Is HBaBr linear or bent?

Let ρ be the departure of the H–Ba–Br angle of HBaBr from 180°, in radians, and model the bend as motion in a whole plane with radius ρ. In cm⁻¹,

H = −3.04∇² + V, V = −2637ρ² + 1374ρ⁴.

V was fitted to CCSD(T)/def2-TZVPP energies along a relaxed scan, cut at ρ = 1.1 to suit the fit (rms error 20 cm⁻¹), and K = 3.04 comes from the mass-weighted length of that path's inner part; the rounded numbers define H. Its levels E(n, ℓ) have n radial nodes and angular momentum ℓ. Bound γ = 1 − 4[E(0,1) − E(0,0)]/[E(1,0) − E(0,0)], which is −1 for a harmonic linear molecule and +1 for a rigidly bent one. All claims are about this model, not about experiment.

Bounds, including derived ones, are rounded outwards (lower ones down, upper ones up). Slacks come from the printed numbers.

V is lowest, −1265.2, at an angle of 123.9°. Put t = ρ². The uncertainty relation in sector ℓ is ⟨−∇²⟩⟨t⟩ ≥ (ℓ + 1)², so a line under V(t) gives a bound. V exceeds its tangent at t = b by 1374(t − b)². For ℓ = 0, b = 0.9608 gives −1268.39 + 2√(3.04·3.2784), so E(0,0) ≥ −1263. For ℓ = 1, b = 0.964 gives −1276.85 + 4√(3.04·12.072), so E(0,1) ≥ −1253. For ℓ = 2, b = 0.97 gives −1292.80 + 6√(3.04·28.56), so E(0,2) ≥ −1237.

From above, the radial function ρ^p exp(−kt) has ⟨tʲ⟩ = (p + 1)…(p + j)/(2k)ʲ and kinetic energy 2Kk(1 + ℓ²/p), or 2Kk at ℓ = 0. For ℓ = 0, p = 18 and k = 10.2 give kinetic energy 62.02 and ⟨V⟩ = −2456.03 + 1254.61, so E(0,0) ≤ −1139.3. For ℓ = 1, p = 18 and k = 10.2 give kinetic energy 65.46 and ⟨V⟩ = −2456.03 + 1254.61, so E(0,1) ≤ −1135.9. For ℓ = 2, p = 19 and k = 10.6 give kinetic energy 78.02 and ⟨V⟩ = −2487.74 + 1284.00, so E(0,2) ≤ −1125.7.

Barta's bound, the least local energy Hψ/ψ of a nodeless radial function, can follow the shape of V. The function exp(−20.74t)(1 + 0.981t)^40 has local energy

(−224.96 − 6303.95t + 5596.96t² − 4875.68t³ + 1322.28t⁴)/(1 + 0.981t)²,

which dips to −1142.93 at t = 0.8 and −1143.00 at t = 1.1. The table gives its minimum, checked by Sturm's theorem, and each bound's slack, which is its distance to the opposite bound in the last row of the final table, relative to the zero-point energy 124.1.

ℓ | Barta's function | bound | slack | slack of the tangent | slack from above
0 | exp(−20.74t)(1 + 0.981t)^40 | −1143.1 | 1.6% | 98% | 1.5%
1 | ρ exp(−21.5t)(1 + 0.876t)^43 | −1139.2 | 1.2% | 93% | 1.4%
2 | ρ² exp(−22.512t)(1 + 0.782t)^47 | −1128.9 | 1.2% | 88% | 1.4%

E(1,0) has a node, so Barta's bound does not reach it. Write V = −2693.04 + 1210.2ρ² + 1374(ρ² − 1.4)², and replace the square of R = ρ² − 1.4 by RPR ≤ R², where P projects on N states of the oscillator in front, as Bazley and Fox do. That lowers every level and leaves a finite matrix. With Ritz values from above, in N + 1 states:

N | E(0,0) | E(0,1) | E(0,2) | E(1,0) | γ | time
3 | [−1849, −781] | [−1730, −866] | [−1612, −925] | [−1602, −301] | no bound | 10 ms
6 | [−1192, −1125] | [−1148, −1132] | [−1133.6, −1126.2] | [−1023, −806] | [−1.4, 1.0] | 10 ms
9 | [−1141.58, −1140.99] | [−1137.78, −1137.65] | [−1127.52, −1127.37] | [−908, −896] | [0.932, 0.948] | 20 ms
12 | [−1141.1164, −1141.1119] | [−1137.6771, −1137.6718] | [−1127.3929, −1127.3902] | [−898.277, −898.221] | [0.94326, 0.94344] | 20 ms
15 | [−1141.1128, −1141.1126] | [−1137.6728, −1137.6727] | [−1127.3908, −1127.3906] | [−898.2330, −898.2305] | [0.943344, 0.943351] | 20 ms
18 | [−1141.1127, −1141.1126] | [−1137.6728, −1137.6727] | [−1127.3907, −1127.3906] | [−898.23105, −898.23103] | [0.943346, 0.943351] | 30 ms

So in this model HBaBr is close to the bent limit. Its ground level lies below the barrier to linearity, by about 1140 cm⁻¹. E(1,0) − E(0,2), which is zero for an oscillator, lies in [229.15, 229.16].

Gaps and ratios use the printed bounds unless stated. Intermediate decimals and uncertified values are each rounded from full precision. The verdict uses the row N = 18.